Stability against breakup of charges (+4, −2, −1, −1) of masses (2, 1.5, 1, 1)

Four point charges move in continuous three-dimensional space, with H = Σ pᵢ²/2mᵢ + Σᵢ<ⱼ qᵢqⱼ/rᵢⱼ and ħ = 1. Particles 1 to 4 have charges +4, −2, −1, −1 and masses 2, 1.5, 1, 1. E is the bottom of the spectrum, at zero total momentum, with identical particles symmetric in space. Labels such as 12 name groups of particles. Is there a bound state, and by how much?

All bounds are rounded outwards (lower ones down, upper ones up). Percentages come from the printed numbers and, except the first trial function's, are rounded down.

By the HVZ theorem the continuum starts at the lowest breakup into two fragments. A trial energy proves binding only against lower bounds on those. A fragment with no attraction counts as 0, and a pair with attraction −g/r and ν = 1/mᵢ + 1/mⱼ has −g²/(2ν). Triples are bounded below by a verified local energy (Barta) or by their pairs. Upper bounds come from Gaussians or from their own breakups. Rounded outwards:
12: g = 8, ν = 7/6, energy [−27.4286, −27.4285]
13, 14: g = 4, ν = 1.5, energy [−5.3334, −5.3333]
123, 124: [−29.1623, −29.0984], at least 6.0% below its pair 12
134: [−9.2109, −9.1976], at least 72% below its pair 13

The breakups, up to symmetry, are:
fragments | their charges | energy
123 + 4 | +1, −1 | [−29.1623, −29.0984]
12 + 34 | +2, −2 | [−27.4286, −27.4285]
134 + 2 | +2, −2 | [−9.2109, −9.1976]
13 + 24 | +3, −3 | [−5.3334, −5.3333]
234 + 1 | −4, +4 | 0
The lowest is 123 + 4. If the lowest breakup has oppositely charged fragments, their 1/r tail binds them. Here every breakup is of that type. So the system is bound whatever a trial function gives.

A first trial function is exp(−Σ aᵢⱼrᵢⱼ²), with a₁₂ = 13, a₁₃ = a₁₄ = 0.38 and the rest zero. Its kinetic energy is (3/2)Σaν ≈ (3/2)(13 × 7/6 + 2 × 0.38 × 1.5) ≈ 24.46. Each ⟨1/r⟩ is √(8/(πΩ)), where Ω is the pair's resistance in a network of conductances aᵢⱼ: Ω₁₂ = 0.07692, Ω₁₃ = Ω₁₄ = 2.632, Ω₂₃ = Ω₂₄ = 2.709, Ω₃₄ = 5.263. The potential energy is −8 × 5.754 − 8 × 0.9836 + 4 × 0.9695 + 0.6956 ≈ −49.33. The total, about −24.87, is 15% short of −29.1623.

Sums of such Gaussians, symmetrized and with every aᵢⱼ locally optimized as a random search adds terms, under a growing cap on their widths, give in ball arithmetic the upper bounds U. Margins are relative, and rounded down.
Gaussians | U | margin below −29.1623 | below −29.0984 (no proof) | seconds
1 | −25.28 | −13.4% | −13.2% | 0.02
3 | −29.26 | 0.335% | 0.555% | 0.06
8 | −29.73 | 1.94% | 2.17% | 0.3
20 | −29.8259 | 2.27% | 2.50% | 1.1
60 | −29.8444 | 2.33% | 2.56% | 2.8
200 | −29.8454 | 2.34% | 2.56% | 12

U first passes −29.1623 with three Gaussians. The system is bound, by at least 0.683. A separate splitting of H into triples gives E ≥ −30.019, so the binding energy is at most 0.921.

In the last trial state (⟨1/r⟩ is rounded so as to raise the energy, and ⟨r⟩ is uncertified):
pairs | qᵢqⱼ | ⟨1/r⟩ | ⟨r⟩ | ⟨r⟩ of the pair alone
12 | −8 | 6.8059 | 0.221 | 0.219
13, 14 | −4 | 1.4298 | 1.12 | 0.563
23, 24 | +2 | 1.3444 | 1.14 | –
34 | +1 | 0.81740 | 1.65 | –